Sturmian bounds for H₅⁴⁺ as a piece of the face-centred cubic lattice

Nuclei 1–5, each of charge 1, are fixed at (0,0,1), (1,0,0), (1,2,0), (2,1,0) and (3,1,1), in units of 2/√2. An electron in ℝ³, at distances r₁, …, r₅ from them, has H = −½Δ − 1/r₁ − … − 1/r₅ in atomic units. We enclose its ground energy E.

Bounds are rounded outwards (lower ones down, upper ones up), and the ratios Mv/v up for E's lower bound and down for its upper one. Gaps and percentages of −E come from the printed bounds.

The point group is C₁, and no two sites are equivalent. The table gives the distances Rᵢⱼ, the potential of the other charges Zⱼ, and ⟨H⟩ (rounded up) in each nucleus's own 1s orbital. Distances, overlaps and matrices are shown rounded, but used unrounded.
site | to 1 | to 2 | to 3 | to 4 | to 5 | Σ Zⱼ/Rᵢⱼ | 1s energy
1 | 0 | 2 | 3.46 | 3.46 | 4.47 | 1.30 | −1.77
2 | 2 | 0 | 2.83 | 2 | 3.46 | 1.64 | −2.08
3 | 3.46 | 2.83 | 0 | 2 | 3.46 | 1.43 | −1.89
4 | 3.46 | 2 | 2 | 0 | 2 | 1.79 | −2.20
5 | 4.47 | 3.46 | 3.46 | 2 | 0 | 1.30 | −1.77
Site 4 gives E ≤ −2.20, and merging all 5 units of charge gives E ≥ −12.5.

In the inner product of −½Δ + k²/2, k/rᵢ = Σₙ Pᵢₙ/n, where Pᵢₙ projects on the n² Sturmians of shell n about site i (hydrogen orbitals, all with exponent k). So H ≥ −k²/2 exactly when K = Σ ZᵢPᵢₙ/n is at most k (Birman–Schwinger). Past shell N, replacing 1/n by 1/(N+1) raises K and gives a lower bound on E, while replacing it by 0 gives an upper bound. As Σₙ Pᵢₙ = 1, either leaves a finite matrix.

For N = 1, K ≤ 2.5 + ½Σ ZᵢPᵢ₁, and that sum's nonzero eigenvalues are those of Mᵢⱼ = S(Rᵢⱼ)Zⱼ, with the overlap S(R) = (1+kR)e^(−kR). For a positive v, the top one lies between the least and greatest (Mv)ᵢ/vᵢ (Collatz–Wielandt). At k = 3.05, S(2) = 0.016, S(2.83) = 0.0017 and the rest are under 0.0005. Here are M and a v:
M | 1 | 2 | 3 | 4 | 5 | v | Mv/v
1 | 1 | 0.016 | <0.001 | <0.001 | <0.001 | 1 | 1.017
2 | 0.016 | 1 | 0.002 | 0.016 | <0.001 | 1 | 1.034
3 | <0.001 | 0.002 | 1 | 0.016 | <0.001 | 1 | 1.019
4 | <0.001 | 0.016 | 0.016 | 1 | 0.016 | 1 | 1.049
5 | <0.001 | <0.001 | <0.001 | 0.016 | 1 | 1 | 1.017
So K ≤ 2.5 + 1.049/2 ≤ 3.05, and E ≥ −4.65125.
For the upper bound, K ≥ Σ ZᵢPᵢ₁. At k = 1.45, S(2) = 0.215, S(2.83) = 0.084, S(3.46) = 0.040 and S(4.47) = 0.011. Here are M and a v:
M | 1 | 2 | 3 | 4 | 5 | v | Mv/v
1 | 1 | 0.215 | 0.040 | 0.040 | 0.011 | 4 | 1.452
2 | 0.215 | 1 | 0.084 | 0.215 | 0.040 | 6 | 1.490
3 | 0.040 | 0.084 | 1 | 0.215 | 0.040 | 5 | 1.465
4 | 0.040 | 0.215 | 0.215 | 1 | 0.215 | 7 | 1.482
5 | 0.011 | 0.040 | 0.040 | 0.215 | 1 | 4 | 1.496
So K reaches 1.452 ≥ 1.45, and E ≤ −1.05125.

More shells, with k tuned, give these bounds in interval arithmetic.
N | functions | tail 5/(N+1) | lower | upper | gap/(−E) | time
1 | 5 | 5/2 | −4.55 | −1.07 | 147% | 30 ms
2 | 25 | 5/3 | −2.93 | −1.54 | 59% | 20 ms
3 | 70 | 5/4 | −2.52 | −1.97 | 23% | 30 ms
4 | 150 | 1 | −2.43 | −2.22 | 8.9% | 40 ms
6 | 455 | 5/7 | −2.389 | −2.350 | 1.6% | 0.2 s
8 | 1020 | 5/9 | −2.381 | −2.364 | 0.72% | 0.8 s
10 | 1925 | 5/11 | −2.3779 | −2.3690 | 0.38% | 4.3 s
From N = 6 to 10 the gap falls like N^−2.9. The upper bound passes site 4's −2.20 by N = 4. An uncertified Ritz calculation in 251 Gaussians gives −2.3746.

A cut only misprices the weight beyond it. Here, uncertified, are the N = 10 trial state's weights ⟨Pᵢₙ⟩ in percent, the Gaussians' ⟨1/rᵢ⟩ = −∂E/∂Zᵢ, and the same derivative of the N = 2 lower bound.
site | n=1 | 2 | 3 | 4 | 5 | 6 | n>6 | ⟨1/rᵢ⟩ | at N=2
1 | 2.8 | 8.8 | 21.7 | 29.6 | 21.3 | 8.2 | 7.6 | 0.387 | 0.791
2 | 22.9 | 28.5 | 27.8 | 15.1 | 2.7 | 1.0 | 2.0 | 0.701 | 1.09
3 | 10.0 | 21.7 | 34.3 | 24.1 | 5.1 | 1.7 | 3.1 | 0.547 | 0.914
4 | 43.2 | 33.4 | 15.3 | 5.2 | 1.3 | 0.6 | 1.0 | 0.920 | 1.36
5 | 4.2 | 12.5 | 28.3 | 31.6 | 15.0 | 3.6 | 4.8 | 0.436 | 0.842
So ⟨−½Δ⟩ ≈ −2.375 + 0.387 + 0.701 + 0.547 + 0.920 + 0.436 ≈ 0.62. Cutting only some sites from 6 shells to 2 drops the lower bound from −2.389 to −2.534 for {1} (6.1% of −E), −2.500 for {5} (4.7%), −2.457 for {3} (2.9%), −2.434 for {2} (1.9%) and −2.410 for {4} (0.89%).

Taking one nucleus away, with the others fixed, releases its repulsion less the rise in E:
removed | N | new E | repulsion lost | net energy released
1 | 11 | [−2.0334, −2.0286] | [1.3009, 1.3010] | [0.951, 0.966]
2 | 8 | [−1.851, −1.834] | [1.6422, 1.6423] | [1.098, 1.125]
3 | 11 | [−1.9178, −1.9115] | [1.4309, 1.4310] | [0.964, 0.980]
4 | 8 | [−1.742, −1.724] | [1.7886, 1.7887] | [1.134, 1.162]
5 | 8 | [−2.000, −1.987] | [1.3009, 1.3010] | [0.910, 0.932]
Losing nucleus 4 provably releases most among these.